Weighted clusters for the transverse-field Ising ferromagnet on the rhombus-decorated simple cubic lattice, h = 2.5

Spins 1/2 with Pauli matrices X, Y, Z sit on the infinite simple cubic lattice with every bond replaced by two paths of two bonds. Its 3D cell has seven sites (A, B1 to B6), and B1(0,1,0) is B1 shifted by (0,1,0) cells. Each cell's twelve bonds are equivalent, with J = −1: A–B1, A–B1(0,1,0), A–B2, A–B2(0,0,−1), A–B3, A–B3(−1,0,0), A–B4, A–B4(0,−1,0), A–B5, A–B5(0,0,1), A–B6, A–B6(1,0,0).
H = Σ J ZᵢZⱼ − h Σ Xᵢ counts each bond once, with h = 2.5. Bound the ground-state energy per site, e.

Bounds are rounded outwards (lower ones down, upper ones up). Gaps and percentages come from the printed numbers.

Let z be the mean of ⟨ZZ⟩ over the bonds and x(A), x(B) those of ⟨X⟩ over each letter's sites. Then e = −(12/7)z − (5/14)x(A) − (15/7)x(B). A site's X term anticommutes with its half of its bonds, of norm 6 at an A site and 1 at a B site. Their squares add, so e ≥ −(1/7)√(2.5² + 6²) − (6/7)√(2.5² + 1²) ≥ −3.2365.

Any state bounds e from above. These repeat a unit along the given cell vectors, perhaps with commuting or disjoint gates on top, so that interval arithmetic can evaluate them on the infinite lattice.
optimized unit | repeated by | e ≤
seven unentangled spins | (1,0,0) (0,1,0) (0,0,1) | −2.8031
seven spins with 12 commuting gates exp(−iθSᶻSᶻ), one a bond, in local axes | (1,0,0) (0,1,0) (0,0,1) | −2.8099
one 14-site cluster | (1,0,0) (0,1,1) (0,1,−1) | −2.8072
one 14-site cluster joined by two 4-site gates | (1,1,0) (1,0,1) (0,1,1) | −2.8095

For Anderson's cluster bound, spread one cell's total couplings, −12 for z, −2.5 for x(A) and −15 for x(B), over the matching terms in a cluster, to make an operator W. Averaged over its symmetry copies, ⟨W⟩ = 7e in the ground state, so e ≥ λ/7 for its lowest eigenvalue λ. The weights can be tuned, and other terms added with weights that cancel over equivalent places, since neither changes that average. These are six of 50 clusters tried with tuned weights, each the best trade-off of bound and simplicity in its size range, except III, picked as a weaker contrast:
I, a bond with two of its twelve neighbours and one further site: A, B1, A(0,−1,0), B1(0,1,0), A(0,1,0)
II, a bond with four of its twelve neighbours and one further site: A, B1, B4(0,−1,0), A(0,−1,0), B1(0,1,0), B4, A(0,1,0)
III, A with six of its twelve neighbours: A, B1, B1(0,1,0), B2, B3, B2(0,0,−1), B3(−1,0,0)
IV, B1 with its two neighbours and five further sites: B1, A, A(0,−1,0), B4(0,−1,0), B1(0,1,0), B1(0,−1,0), A(0,1,0), A(0,−2,0)
V, a bond with eight of its twelve neighbours and one further site: A, B1, B4(0,−1,0), A(0,−1,0), B1(0,1,0), B4, A(0,1,0), B2, B3, B2(0,0,−1), B3(−1,0,0)
VI, an octagon with four of its 36 neighbours: A, B1, A(0,−1,0), B2(0,−1,0), A(0,−1,1), B1(0,0,1), A(0,0,1), B2, B4(0,−1,0), B5(0,0,1), B4(0,−1,1), B5(0,−1,1)

The table has certified lower bounds on e, with the number of free weights in brackets. The gap is from a row's best bound to the best trial state's energy, relative to that energy's magnitude, 2.8099.
cluster | sites | bonds | equal weights | tuned weights | added pair terms | added three-site terms | gap | seconds
I | 5 | 4 | −2.8750 | −2.8623 (2) | −2.8623 (4) | −2.8623 (6) | 1.9% | 0.1
II | 7 | 8 | −2.8611 | −2.8467 (2) | −2.8467 (4) | −2.8467 (11) | 1.3% | 0.4
III | 7 | 6 | −2.8873 | none free | none free | none free | 2.8% | 0.1
IV | 8 | 8 | −2.8694 | −2.8445 (6) | −2.8423 (21) | −2.8422 (90) | 1.1% | 2
V | 11 | 12 | −2.8911 | −2.8293 (7) | −2.8280 (27) | −2.8279 (120) | 0.64% | 45
VI | 12 | 16 | −2.8353 | none free | none free | not run | 0.90% | 0.3
On V, tuned weights close 76% of the gap from −2.8911, added pair terms 1.6% and added three-site terms 0.12%. The 5 sites of I beat the 7 of III by 0.025.

Number the sites of V from 1 to 11. Each row's terms share its weight evenly.
for | terms | equal weight | mean in a ground state of that W | tuned weight
z | 1–2, 1–5 | −2 | 0.591 | −3
z | 1–3, 1–6 | −2 | 0.591 | −3
z | 1–8, 1–9, 1–10, 1–11 | −4 | 0.430 | −3.4
z | 2–4, 5–7 | −2 | 0.550 | −1.2
z | 3–4, 6–7 | −2 | 0.550 | −1.4
x(A) | 1 | −5/6 | 0.367 | −2.1
x(A) | 4, 7 | −5/3 | 0.676 | −0.4
x(B) | 2, 5 | −3.75 | 0.768 | −5.5
x(B) | 3, 6 | −3.75 | 0.768 | −5.5
x(B) | 8, 9, 10, 11 | −7.5 | 0.900 | −4
Equal weights let x(B) be 0.768 on site 3 but 0.900 on the equivalent site 8. Tuning gives these two terms the weights −2.8 and −1.0, and both means become 0.831 in a mixture of the tuned W's lowest states. With these rounded weights, interval Cholesky factorization proves W ≥ −19.8071, so e ≥ −2.8296. The table's −2.8293 comes from a separate certificate, with the weights tuned to seven decimals.

That optimum still tells apart operators that the lattice makes equivalent. Added terms equalize the set below, the best of up to four tried, using four of the 20 further free weights.
added terms | mean beforehand | weight
Y₁Y₂, Y₁Y₅ | −0.102 | −0.3
Y₁Y₃, Y₁Y₆ | −0.102 | −0.3
Y₁Y₈, Y₁Y₉, Y₁Y₁₀, Y₁Y₁₁ | −0.088 | 0.7
Y₂Y₄, Y₅Y₇ | −0.104 | −0.1
Y₃Y₄, Y₆Y₇ | −0.104 | 0
The ten earlier weights are now −3.5, −3.7, −1.6, −1.7, −1.5, −2, −0.5, −6.6, −6.6, −1.8. With this rounding, W ≥ −19.7990, so e ≥ −2.8285, a gain of 0.0011. The table's −2.8280 comes from a separate certificate, with all 27 free weights tuned to seven decimals.

The best lower bound is the table's entry for V with added three-site terms, whose certificate isn't printed. So −2.8279 ≤ e ≤ −2.8099, which is 0.0068 to 0.0248 below the unentangled state's −2.8031. Quantum Monte Carlo on 1512 sites at temperature 1/10 gives an uncertified −2.8118 ± 0.0005, 89% of the way from the lower bound to the upper.
uncertified mean | optimum of cluster V | best trial state | difference × coefficient in e
z | 0.5138 | 0.5563 | −0.0729
x(A) | 0.4728 | 0.3650 | 0.0385
x(B) | 0.8298 | 0.8054 | 0.0523
The last column adds up to 0.0179, which differs from cluster V's gap of 0.0180 owing to rounding.

Retuning cluster V, without added terms, at other values of h gives these bounds, beside its uncertified means:
h | e ≥ | z | x(A) | x(B)
1 | −1.9236 | 0.89 | 0.10 | 0.45
1.5 | −2.1613 | 0.78 | 0.17 | 0.61
2 | −2.4660 | 0.66 | 0.29 | 0.73
3 | −3.2424 | 0.38 | 0.66 | 0.90
3.5 | −3.6896 | 0.28 | 0.78 | 0.94
4.5 | −4.6330 | 0.18 | 0.90 | 0.97
Used as a trial state at another h, the original ground state has energy e + (−(1/7)x(A) − (6/7)x(B))(h − 2.5), which can't be below that row's bound. Since e ≤ −2.8099, h = 3 gives (1/7)x(A) + (6/7)x(B) ≤ (−3.2424 + 2.8099)/(−0.5) ≤ 0.865 and h = 2 gives (1/7)x(A) + (6/7)x(B) ≥ (−2.4660 + 2.8099)/0.5 ≥ 0.687.